Bounds on the spin states of a linear trimer of e_g ions with seven electrons

The cluster has six orbitals and seven electrons, with model parameters in eV:
- ions A, B and C: orbitals z² and x²−y² at ε = 0, with x²−y² raised by 0.5; U = 3, J = 0.7
Each atom has Σ εᵢnᵢ + U Σ nᵢ↑nᵢ↓, plus Kanamori's (U − 5J/2)nᵢnⱼ − 2J Sᵢ·Sⱼ + J(c†ᵢ↑c†ᵢ↓cⱼ↓cⱼ↑ + h.c.) for each pair of its orbitals. The hopping −t Σσ (c†ᵢσ cⱼσ + h.c.) has t = 0.6 for A(z²)–B(z²) and B(z²)–C(z²); t = 0.15 for A(x²−y²)–B(x²−y²) and B(x²−y²)–C(x²−y²).

E(S) is this finite model's lowest energy with total spin S, measured from 8.8 eV, the rounded minimum without hopping. Which spin is lowest, and how much of the Hilbert space does a proof need?

Bounds are rounded outwards (lower ones down, upper ones up). Unless stated otherwise, differences and percentages come from the printed numbers.

Write n(s) for an atom with n electrons and spin s. The atomic multiplets used below are
- A, B and C: 1(1/2) at 0 and 0.5; 2(1) at 1.4; 2(0) at 2.640 and 2.8; 3(1/2) at 6 and 6.5; 4(0) at 12

Sort the states of spin S into classes by the multiplet on each atom, merging classes that differ by a symmetry of the bond pattern. If a state's parts have lengths xₖ, then ⟨H⟩ ≥ Σ fₖxₖ² − 2Σ τₖₗxₖxₗ, where fₖ is class k's atomic energy and τₖₗ, for l < k, is the norm of the hopping between two classes. So this comparison matrix's lowest eigenvalue bounds E(S) from below. H also conserves the parity of the electron count in each of {A(z²), B(z²), C(z²)} and {A(x²−y²), B(x²−y²), C(x²−y²)}, so each parity sector can have its own matrix, and E(S) is at least the least of their bounds. Numerically a lowest state lies in (even, odd) for S = 1/2, 3/2 and 5/2. There the matrix has 48 classes for S = 1/2, 21 classes for S = 3/2 and two classes for S = 5/2, of which the table lists the main ones.

class | A B C | f | τ to earlier rows, S = 1/2 | τ to earlier rows, S = 3/2 | τ to earlier rows, S = 5/2 | x² at the bound, S = 1/2 | true weight
1 | 2(1) 3(1/2) 2(1) | 0 | – | – | – | 0.318 | 0.395
2 | 3(1/2) 2(1) 2(1) | 0 | 0.735 to 1 | 0.794 to 1 | 0.849 to 1 | 0.500 | 0.526
3 | 2(1) 3(1/2) 2(0) | 1.4 | 0.520 to 2 | 0.520 to 2 | no such state | 0.040 | 0.001
4 | 3(1/2) 2(0) 2(1) | 1.4 | 0.600 to 1, 0.300 to 3 | 0.671 to 1, 0.300 to 3 | no such state | 0.050 | 0.026
5 | 3(1/2) 2(1) 2(0) | 1.4 | 0.300 to 3 | 0.600 to 3 | no such state | 0.009 | 0.003
6 | 2(1) 3(1/2) 2(0) | 1.74 | 0.163 to 2, 0.0943 to 4 | 0.163 to 2, 0.0943 to 4 | no such state | 0.005 | 0.0009
7 | 3(1/2) 2(0) 2(1) | 1.74 | 0.189 to 1, 0.0943 to 3, 0.126 to 6 | 0.211 to 1, 0.0943 to 3, 0.126 to 6 | no such state | 0.004 | 0.002
8 | 3(1/2) 2(0) 2(0) | 2.8 | 0.520 to 3 | no such state | no such state | 0.005 | 0.0008
9 | 3(1/2) 1(1/2) 3(1/2) | 6 + 0.5 + 6 − 8.8 = 3.7 | 0.995 to 2, 0.520 to 4, 0.520 to 5, 0.520 to 8 | 0.849 to 2, 0.600 to 4, 0.600 to 5 | no such state | 0.035 | 0.028
10 | 3(1/2) 3(1/2) 1(1/2) | 6 + 6 + 0.5 − 8.8 = 3.7 | 0.735 to 2, 0.424 to 4, 0.424 to 5, 0.424 to 8 | 0.600 to 2, 0.424 to 4, 0.424 to 5 | no such state | 0.020 | 0.014
11 | 3(1/2) 3(1/2) 1(1/2) | 6 + 6.5 − 8.8 = 3.7 | 0.184 to 2, 0.106 to 4, 0.106 to 5, 0.106 to 8 | 0.150 to 2, 0.106 to 4, 0.106 to 5 | no such state | 0.003 | 0.0008
12 | 3(1/2) 1(1/2) 3(1/2) | 6.5 + 6 − 8.8 = 3.7 | 0.184 to 2, 0.106 to 4, 0.106 to 5, 0.534 to 7, 0.106 to 8 | 0.150 to 2, 0.106 to 4, 0.106 to 5, 0.534 to 7 | no such state | 0.003 | 0.0009
13 | 2(1) 4(0) 1(1/2) | 4.6 | 0.212 to 1, 0.106 to 3, 0.534 to 6, 0.600 to 11 | 0.237 to 1, 0.106 to 3, 0.534 to 6, 0.600 to 11 | no such state | 0.002 | 0.0006
14 | 4(0) 1(1/2) 2(1) | 4.6 | 0.184 to 2, 0.106 to 4, 0.534 to 7 | 0.184 to 2, 0.106 to 4, 0.534 to 7 | no such state | 0.001 | 0.0003
the rest | … | … | … | … | … | 0.005 | 0.0008

With their entries unrounded, the whole matrices' lowest eigenvalues are at least −1.200, −1.198 and −0.849. Next, keep all states below a cut in f. Alone they give an upper bound. Keeping their coupling to the rest, whose own block is replaced by floors from its comparison matrix, gives a lower bound. For S = 1/2 the cuts keep 12, 57 and 165 of 210 states. The last row is a verified diagonalization, and the others took 1.1 s in all.

method | E(1/2) | E(3/2) | E(5/2)
classes by charge alone | ≥ −1.716 | ≥ −1.544 | ≥ −0.849
classes by multiplet | ≥ −1.200 | ≥ −1.198 | ≥ −0.849
classes by multiplet and parity | ≥ −1.200 | ≥ −1.198 | ≥ −0.849
cut at 1 eV | [−1.200, −0.734] | [−1.152, −0.793] | [−0.849, −0.848]
cut at 3 eV | [−1.088, −0.785] | [−0.983, −0.818] | [−0.849, −0.848]
cut at 6 eV | [−0.974, −0.972] | [−0.939, −0.938] | [−0.849, −0.848]
all states | [−0.9731, −0.9730] | [−0.9386, −0.9385] | [−0.8486, −0.8485]

For S = 1/2 the multiplet bound in the sector shown misses the last row's upper end by 0.227 eV, or 23% of |E(1/2)|, which measures the gain from hopping. Making the true state's couplings between classes all negative accounts for 11% of the unrounded slack; that part is interference around loops of classes. The ground state is a doublet, and the quartet is 34.4 to 34.6 meV higher. Given its upper bound, the rows down to the cut at 6 eV already exclude the other spins shown.

With every hopping scaled, the bound by multiplet and parity and a numerical eigenvector give these brackets.

factor | E(1/2) | E(3/2) | E(5/2) | width/|E(1/2)|
0.25 | [−0.214, −0.199] | [−0.226, −0.207] | [−0.21214, −0.21213] | 7.5%
0.5 | [−0.487, −0.429] | [−0.505, −0.431] | [−0.42427, −0.42426] | 14%
1.5 | [−2.094, −1.610] | [−2.014, −1.527] | [−1.27280, −1.27279] | 30%
2 | [−3.111, −2.374] | [−2.901, −2.193] | [−1.69706, −1.69705] | 31%